Anticommuting sets for the Majorana–Hubbard model on a triangle with three tails

The γᵢ are Hermitian, with γᵢγⱼ + γⱼγᵢ = 2δᵢⱼ, and act on 8 states, of both fermion parities. A string is a Hermitian product such as iγ₁γ₂, and squares to 1. Enclose the lowest eigenvalue E₀ of
  (a) H = −iγ₁γ₂ − iγ₁γ₃ − iγ₁γ₄ − iγ₂γ₃ − iγ₂γ₅ − iγ₃γ₆ − γ₁γ₂γ₃γ₄ − γ₁γ₂γ₃γ₅ − γ₁γ₂γ₃γ₆ − 2γ₂γ₃γ₅γ₆
  (b) H = 3iγ₁γ₂ + 3iγ₁γ₃ + iγ₁γ₄ + 3iγ₂γ₃ + iγ₂γ₅ + iγ₃γ₆ + 3γ₁γ₂γ₃γ₅ − 2γ₁γ₃γ₄γ₆

Bounds are rounded outwards (lower ones down, upper ones up). Percentages come from the rounded numbers as printed.

(a) Giving each term its own lowest eigenvalue, E₀ ≥ −11. These terms anticommute:
  iγ₁γ₂ with iγ₁γ₃, iγ₁γ₄, iγ₂γ₃, iγ₂γ₅, γ₂γ₃γ₅γ₆
  iγ₁γ₃ with iγ₁γ₄, iγ₂γ₃, iγ₃γ₆, γ₂γ₃γ₅γ₆
  iγ₁γ₄ with γ₁γ₂γ₃γ₅, γ₁γ₂γ₃γ₆
  iγ₂γ₃ with iγ₂γ₅, iγ₃γ₆
  iγ₂γ₅ with γ₁γ₂γ₃γ₄, γ₁γ₂γ₃γ₆
  iγ₃γ₆ with γ₁γ₂γ₃γ₄, γ₁γ₂γ₃γ₅
  γ₁γ₂γ₃γ₄ with γ₁γ₂γ₃γ₅, γ₁γ₂γ₃γ₆
  γ₁γ₂γ₃γ₅ with γ₁γ₂γ₃γ₆, γ₂γ₃γ₅γ₆
  γ₁γ₂γ₃γ₆ with γ₂γ₃γ₅γ₆
A sum Σ aP of mutually anticommuting strings squares to Σ a², so it is at least −√(Σ a²). Splitting the terms into such groups,
  −iγ₁γ₂ − iγ₁γ₃ − iγ₁γ₄ ≥ −√(1 + 1 + 1) = −√3
  −iγ₂γ₃ − iγ₂γ₅ ≥ −√(1 + 1) = −√2
  −γ₁γ₂γ₃γ₄ − iγ₃γ₆ ≥ −√(1 + 1) = −√2
  −γ₁γ₂γ₃γ₅ − γ₁γ₂γ₃γ₆ − 2γ₂γ₃γ₅γ₆ ≥ −√(1 + 1 + 4) = −√6
and E₀ ≥ −2√2 − √3 − √6 ≥ −7.0100.

Putting a = ⟨P⟩ gives Σ⟨P⟩² ≤ 1 on any such set. These inequalities can be added with weights, even where the sets overlap. The weighted sets
  5 × {iγ₁γ₂, iγ₁γ₃, iγ₁γ₄}
  3 × {iγ₁γ₂, iγ₂γ₃, iγ₂γ₅}
  3 × {iγ₁γ₃, iγ₂γ₃, iγ₃γ₆}
  3 × {iγ₃γ₆, γ₁γ₂γ₃γ₄, γ₁γ₂γ₃γ₅}
  3 × {iγ₂γ₅, γ₁γ₂γ₃γ₄, γ₁γ₂γ₃γ₆}
  2 × {iγ₁γ₂, iγ₁γ₃, γ₂γ₃γ₅γ₆}
  7 × {γ₁γ₂γ₃γ₅, γ₁γ₂γ₃γ₆, γ₂γ₃γ₅γ₆}
add up to 10⟨iγ₁γ₂⟩² + 10⟨iγ₁γ₃⟩² + 5⟨iγ₁γ₄⟩² + 6⟨iγ₂γ₃⟩² + 6⟨iγ₂γ₅⟩² + 6⟨iγ₃γ₆⟩² + 6⟨γ₁γ₂γ₃γ₄⟩² + 10⟨γ₁γ₂γ₃γ₅⟩² + 10⟨γ₁γ₂γ₃γ₆⟩² + 9⟨γ₂γ₃γ₅γ₆⟩² ≤ 26. By Cauchy–Schwarz, with each squared coupling divided by its coefficient in that sum,
  ⟨H⟩² ≤ 26·(1/10 + 1/10 + 1/5 + 1/6 + 1/6 + 1/6 + 1/6 + 1/10 + 1/10 + 4/9) = 2002/45,
so E₀ ≥ −6.6700.

For an upper bound, start from the state with iγ₁γ₄ = iγ₂γ₅ = iγ₃γ₆ = 1. With c = cos θ and s = sin θ, U = exp(iθG/2) has U†PU = cP + i·sPG if P anticommutes with G. Apply U for
  G = iγ₁γ₆, c₁ = 15/17, s₁ = 8/17
Only products of the fixed strings have nonzero means in the starting state, so ⟨iγ₁γ₂⟩ = ⟨iγ₂γ₃⟩ = ⟨γ₁γ₂γ₃γ₄⟩ = ⟨γ₁γ₂γ₃γ₆⟩ = 0, ⟨iγ₁γ₃⟩ = ⟨γ₁γ₂γ₃γ₅⟩ = s₁ = 8/17, ⟨iγ₁γ₄⟩ = ⟨iγ₃γ₆⟩ = ⟨γ₂γ₃γ₅γ₆⟩ = c₁ = 15/17, ⟨iγ₂γ₅⟩ = 1. This gives ⟨H⟩ = −8/17 − 15/17 − 1 − 15/17 − 8/17 − 2·(15/17) = −93/17 ≤ −5.4705.

Hence −6.6700 ≤ E₀ ≤ −5.4705, a gap of 22% of the trial energy's depth below the spectrum's mean (at 0). Numerically (uncertified) E₀ ≈ −5.5549, so the lower bound has 93% of the slack. In the numerical ground state the sets have Σ⟨P⟩² ≈ 0.99, 0.94, 0.95, 0.95, 0.94, 0.99, 0.99. Equality in the bound would need, among other things, ⟨iγ₂γ₃⟩ ≈ 0.65, ⟨γ₁γ₂γ₃γ₄⟩ ≈ 0.65 and ⟨iγ₁γ₂⟩ ≈ 0.39, where that state has 0.03, 0.03 and 0.06.

(b) Term by term, E₀ ≥ −17. These terms anticommute:
  iγ₁γ₂ with iγ₁γ₃, iγ₁γ₄, iγ₂γ₃, iγ₂γ₅, γ₁γ₃γ₄γ₆
  iγ₁γ₃ with iγ₁γ₄, iγ₂γ₃, iγ₃γ₆
  iγ₁γ₄ with γ₁γ₂γ₃γ₅
  iγ₂γ₃ with iγ₂γ₅, iγ₃γ₆, γ₁γ₃γ₄γ₆
  iγ₃γ₆ with γ₁γ₂γ₃γ₅
Grouping the terms,
  3iγ₁γ₂ + 3iγ₂γ₃ − 2γ₁γ₃γ₄γ₆ ≥ −√(9 + 9 + 4) = −√22
  3iγ₁γ₃ + iγ₃γ₆ ≥ −√(9 + 1) = −√10
  iγ₁γ₄ + 3γ₁γ₂γ₃γ₅ ≥ −√(1 + 9) = −√10
  iγ₂γ₅ ≥ −1
and E₀ ≥ −1 − 2√10 − √22 ≥ −12.0150.

The weighted sets
  5 × {iγ₁γ₂, iγ₁γ₃, iγ₂γ₃}
  1 × {iγ₁γ₂, iγ₁γ₃, iγ₁γ₄}
  2 × {iγ₁γ₂, iγ₂γ₃, iγ₂γ₅}
  3 × {iγ₁γ₄, γ₁γ₂γ₃γ₅}
  1 × {iγ₁γ₃, iγ₂γ₃, iγ₃γ₆}
  3 × {iγ₃γ₆, γ₁γ₂γ₃γ₅}
  5 × {iγ₁γ₂, iγ₂γ₃, γ₁γ₃γ₄γ₆}
add up to 13⟨iγ₁γ₂⟩² + 7⟨iγ₁γ₃⟩² + 4⟨iγ₁γ₄⟩² + 13⟨iγ₂γ₃⟩² + 2⟨iγ₂γ₅⟩² + 4⟨iγ₃γ₆⟩² + 6⟨γ₁γ₂γ₃γ₅⟩² + 5⟨γ₁γ₃γ₄γ₆⟩² ≤ 20. By Cauchy–Schwarz,
  ⟨H⟩² ≤ 20·(9/13 + 9/7 + 1/4 + 9/13 + 1/2 + 1/4 + 9/6 + 4/5) = 10866/91,
so E₀ ≥ −10.9274.

For an upper bound, start from the state with iγ₁γ₃ = −1, iγ₂γ₅ = iγ₄γ₆ = 1. Apply U in turn for
  G = iγ₁γ₂, c₁ = 4/5, s₁ = 3/5
  G = iγ₂γ₃, c₂ = 4/5, s₂ = −3/5
  G = iγ₁γ₆, c₃ = 24/25, s₃ = −7/25
Then ⟨iγ₁γ₂⟩ = c₁s₂c₃ = −288/625, ⟨iγ₁γ₃⟩ = −c₁c₂c₃ = −384/625, ⟨iγ₁γ₄⟩ = s₃ = −7/25, ⟨iγ₂γ₃⟩ = −s₁ = −3/5, ⟨iγ₂γ₅⟩ = ⟨γ₁γ₃γ₄γ₆⟩ = c₁c₂ = 16/25, ⟨iγ₃γ₆⟩ = c₁c₂s₃ = −112/625, ⟨γ₁γ₂γ₃γ₅⟩ = −c₃ = −24/25. This gives ⟨H⟩ = 3·(−288/625) + 3·(−384/625) − 7/25 + 3·(−3/5) + 16/25 − 112/625 + 3·(−24/25) − 2·(16/25) = −9.0048.

Hence −10.9274 ≤ E₀ ≤ −9.0048, a gap of 21% of the trial energy's depth below the spectrum's mean (at 0). Numerically E₀ ≈ −9.1057, so the lower bound has 95% of the slack. In the ground state the sets have Σ⟨P⟩² ≈ 0.95, 0.77, 1.00, 0.97, 0.77, 0.97, 1.00. Equality in the bound would need, among other things, ⟨iγ₂γ₅⟩ ≈ −0.92, ⟨iγ₁γ₃⟩ ≈ −0.78 and ⟨iγ₁γ₄⟩ ≈ −0.46, where that state has 0.70, −0.66 and −0.27.